Is there a complete gap above band 2 of a rectangular lattice with plane group pg?

An atom in the infinite continuum has H = −∇² + V with

V = cos x + 1.5 sin x sin y − 0.5 sin 2y.

The coordinates are the phases bᵢ·r of the cell's reciprocal basis, so ∇² = ∂x² + 0.75∂y², with energies in units of ħ²b₁²/2m. Reciprocal vectors G = (h, j) have integer entries, and |G|² = h² + 0.75j². Bound Δ = min E₃(k) − max E₂(k), over the whole Brillouin zone of the primitive cell.

Bounds are rounded outwards (lower ones down, upper ones up), and squared distances are rounded up. Percentages and bounds on Δ come from the printed numbers, unless marked “before rounding” or “by slope”.

Term by term V ≥ −(1×1 + 1.5×1 + 0.5×1) = −3, and subdividing the cell proves V ≥ v = −2.08. Treated as separate oscillators (uncertified), the wells give Δ ≈ 1.7.

well at (in units of π) | per primitive cell | V | curvatures κ | quanta √(2κ) | lowest level
(1.29, 0.34) | 2 | −2.07 | 1.44, 2.26 | 1.70, 2.13 | −0.16

Symmetry and time reversal leave 1/4 of the zone, a quadrilateral with corners Γ = (0, 0), Y = (0, 1/2), X = (1/2, 0) and S = (1/2, 1/2), where |k|² ≤ 7/16. Plane waves up to a cutoff give upper bounds. On the rest H(k) ≥ d(G) = (|G| − |k|max)² − 2.08. If every d exceeds 0.8, subtracting Σ V|G⟩⟨G|V/(d − 0.8) over them (Schur) gives a lower matrix, whose levels below 0.8 are lower bounds at every k. Where a coarse search puts the edges, the two matrices give:

G² up to | waves | least d | E₂ at Γ | E₃ at X
3 | 11 | (√4 − 0.661)² − 2.08 ≈ −0.3 | ≤ −0.142, no lower bound | ≤ 0.472, no lower bound
6.75 | 23 | (√7 − 0.661)² − 2.08 ≈ 1.9 | [−0.315, −0.257] | [0.304, 0.390]
13 | 51 | (√15.75 − 0.661)² − 2.08 ≈ 8.9 | [−0.265524, −0.265457] | [0.37178, 0.37191]

With 51 waves, the symmetry points and corners show that Δ ≤ 0.372 + 0.266 = 0.638:

k | levels for V = 0 | lower bands, roughly | E₂ | E₃
Γ | 0, 3/4 (×2) | −0.64 | [−0.266, −0.265] | [0.374, 0.376]
Y | 3/16 (×2), 19/16 (×4) | −0.50 | [−0.500, −0.499] | [0.720, 0.721]
X | 1/4 (×2), 1 (×4) | −0.61 | [−0.284, −0.282] | [0.371, 0.372]
S | 7/16 (×4) | −0.48 | [−0.482, −0.481] | [0.564, 0.566]

In between, use that H(k) − |k|² is affine in k. Cut the domain into six cells and freeze the two lowest states of each centre. Their top Ritz value is at least E₂ and convex in k, so the corners prove E₂ ≤ −0.176:

corners | top Ritz value there
Γ, (0, 1/4), (1/4, 1/4) | −0.202, −0.334, −0.313
Γ, (1/4, 0), (1/4, 1/4) | −0.215, −0.248, −0.297
(0, 1/4), Y, (1/4, 1/4) | −0.341, −0.471, −0.316
(1/4, 0), X, (1/4, 1/4) | −0.250, −0.235, −0.292
(1/4, 1/4), Y, S | −0.332, −0.423, −0.396
(1/4, 1/4), X, S | −0.319, −0.176, −0.413

For E₃, cut the domain afresh, and in each cell add to the lower matrix a large multiple of the projector on the centre's two lowest states. That has rank two, so the least eigenvalue μ is still at most E₃. For any point c, μ − |k − c|² is concave in k, so its least value at the corners bounds the whole cell. With rounded entries this gives E₃ ≥ 0.291:

corners | μ there | c | squared distance to c | least difference
Γ, (0, 1/4), (1/4, 1/4) | 0.324, 0.484, 0.447 | Γ | 0, 0.047, 0.110 | 0.324
Γ, (1/4, 0), (1/4, 1/4) | 0.358, 0.357, 0.422 | (0.13, 0) | 0.017, 0.015, 0.062 | 0.341
(0, 1/4), Y, (1/4, 1/4) | 0.488, 0.696, 0.440 | (0.22, 0.25) | 0.049, 0.096, 0.001 | 0.439
(1/4, 0), X, (1/4, 1/4) | 0.359, 0.353, 0.410 | (0.39, 0) | 0.020, 0.013, 0.067 | 0.339
(1/4, 1/4), Y, S | 0.443, 0.667, 0.493 | (0.32, 0.32) | 0.009, 0.127, 0.057 | 0.434
(1/4, 1/4), X, S | 0.446, 0.291, 0.509 | X | 0.110, 0, 0.188 | 0.291

Conversely, E₂ ≥ −0.265524 at Γ and E₃ ≤ 0.37191 at X, so Δ ≤ 0.637434. The slack is the distance to that, as a share of its size. Now bisect the worst cell repeatedly, each half keeping its parent's bound if that is better. Here the corner values and distances aren't rounded. For comparison, the last column uses only that √(E + 2.08) has slope at most 1 in k, with at least as many cells.

cells | max E₂ ≤ | min E₃ ≥ | Δ ≥ | slack | time | Δ ≥, by slope
2 + 2 | −0.089 | 0.210 | 0.299 | 53% | 12 ms | −1.391
6 + 6 | −0.176 | 0.291 | 0.467 | 27% | 53 ms | −0.519
24 + 24 | −0.260 | 0.365 | 0.625 | 2.0% | 0.2 s | 0.075
100 + 100 | −0.26545 | 0.37169 | 0.63714 | 0.046% | 1.0 s | 0.404

So 0.63714 ≤ Δ ≤ 0.637434, and the gap is complete. Before rounding, the cutoff's uncertainty in the two levels behind the upper bound makes up 67% of this interval. Discarding the cells whose bounds rule them out puts the maximum within 0.047 of Γ, up to symmetry. The oscillator estimate is about 2.7 times the gap.

The same proof at other depths gives:

V scaled by | max E₂ | min E₃ | Δ
0.25 | [0.593, 0.595] | [0.522, 0.524] | [−0.073, −0.069]
0.5 | [0.339, 0.341] | [0.567, 0.568] | [0.226, 0.229]
0.75 | [0.048, 0.051] | [0.523, 0.524] | [0.472, 0.476]
1 | [−0.265524, −0.26545] | [0.37169, 0.37191] | [0.63714, 0.637434]

The gap opens between 0.25 and 0.5 times this depth.